Ground-state energy of soft matter in the plane with the soft-core repulsion 1/(1 + (r/1.25)⁶)

Identical classical particles lie in the plane at mean density 1, with the pair energy v(r) = 1/(1 + (r/1.25)⁶). They may coincide. Bound e₀, the infimum of the energy per particle e over all periodic configurations, with any cell and any number of particles in it.

Bounds are rounded outwards (lower ones down, upper ones up). Unless stated otherwise, gaps come from the printed bounds, and shares of the gap are rounded so that they add up.

Poisson summation gives, for any smooth and rapidly falling radial h,
e = [ĥ(0) − h(0)]/2 + ½ Σ n (v − h)(r) + ½ Σ m ĥ(k),
where n is the mean number of partners at distance r, m ≥ 0 is the Bragg intensity at |k| > 0 (1 for each reciprocal vector of a lattice), and transforms use exp(−2πik·x). The first term is Cohn and Kumar's bound if h ≤ v and ĥ ≥ 0. Numerically v̂(0) = 5.936, and v̂ dips to −0.27 at k = 0.62, so h = v isn't allowed. The triangular crystal has its first Bragg shell at 1.075, and putting that at the dip would take (1.075/0.62)² = 3.0 particles per site.

The best trial crystal from a wider scan, and four of its rivals, with each pair on a site costing v(0) = 1. Both v and e use the unrounded r, and e covers all shells, with the tail bounded.
crystal | per site | first three r (n) on other sites | v(r) | e, at most
triangular | 3 | 1.861 (18), 3.224 (18), 3.722 (18) | 0.0841, 0.00339, 0.00143 | 1.808103
square | 3 | 1.732 (12), 2.449 (12), 3.464 (12) | 0.124, 0.0174, 0.00220 | 1.8806
triangular | 4 | 2.149 (24), 3.722 (24), 4.298 (24) | 0.0373, 0.00143, 0.000605 | 1.977
square | 4 | 2 (16), 2.828 (16), 4 (16) | 0.0563, 0.00740, 0.000930 | 2.029
triangular | 2 | 1.52 (12), 2.632 (12), 3.039 (12) | 0.236, 0.0113, 0.00482 | 2.035

A certificate of degree 3. With x = 0.3πr² and y = πk²/0.3, the transform takes x, x², x³ times e⁻ˣ to 1 − y, 2 − 4y + y², 6 − 18y + 9y² − y³ times 0.3^(−1) e⁻ʸ. So
h = (0.999 + 0.297x + 0.0762x² − 0.017x³) e⁻ˣ has
ĥ = 0.3^(−1) (1.3464 − 0.2958y − 0.0768y² + 0.017y³) e⁻ʸ.
Interval arithmetic proves h ≤ v and ĥ ≥ 0. It's nearly tight at r = 0 (v = 1.000, h = 0.9990), r = 1.82 (v = 0.09499, h = 0.09483) and k = 0.65 (ĥ = 0.00026). With ĥ(0) = 4.4880 it gives e₀ ≥ 1.744.

Higher degrees, verified in the same way, with the best of five widths. Gaps are relative to the correlation energy, 1.160, by which the upper bound undercuts the 2.968 of uncorrelated particles. The shells (uncertified) are the first with a weight over 0.001 in the relaxed optimum, the cheapest n, m ≥ 0 that obey Poisson's formula to that degree. No configuration need have them.
degree | x/πr² | r (n) | k (m) | lower bound | gap | seconds (for that width)
3 | 0.3 | 0 (1.81), 1.824 (18) | 0.651 (6.54) | 1.7477 | 5.2% | 0.08
7 | 0.15 | 0 (1.92), 1.842 (17.8), 3.345 (30.9) | 0.633 (6.23) | 1.80053 | 0.65% | 0.1
15 | 0.15 | 0 (1.93), 1.841 (17.6), 3.207 (19.3) | 0.627 (6.01), 1.101 (7.64) | 1.80630 | 0.16% | 0.2
27 | 0.15 | 0 (1.94), 1.841 (17.6), 3.189 (17.6) | 0.627 (6), 1.086 (5.98) | 1.80702 | 0.093% | 0.5
41 | 0.15 | 0 (1.94), 1.841 (17.6), 3.189 (17.6) | 0.627 (6), 1.086 (5.99) | 1.807178 | 0.080% | 0.95
So 1.807178 ≤ e₀ ≤ 1.808103.

The gap, from unrounded values, shell by shell in the best trial state:
shell | n or m | share of gap
r = 0 | 2 | under 0.1%
r = 1.861 | 18 | 46.0%
r = 3.224 | 18 | 0.7%
k = 0.62 | 6 | 37.1%
k = 1.075 | 6 | 0.9%
k = 1.241 | 6 | under 0.1%
Farther shells supply 15.3%.

The last h also proves e₀ ≥ 2.307178ρ − 0.5 at every density ρ. If no two particles are closer than r₀, h ≤ v is only needed beyond it, and degree 41 gives e ≥ 1.808894 for r₀ = 0.05. So no configuration that keeps all particles 0.05 apart can reach e₀.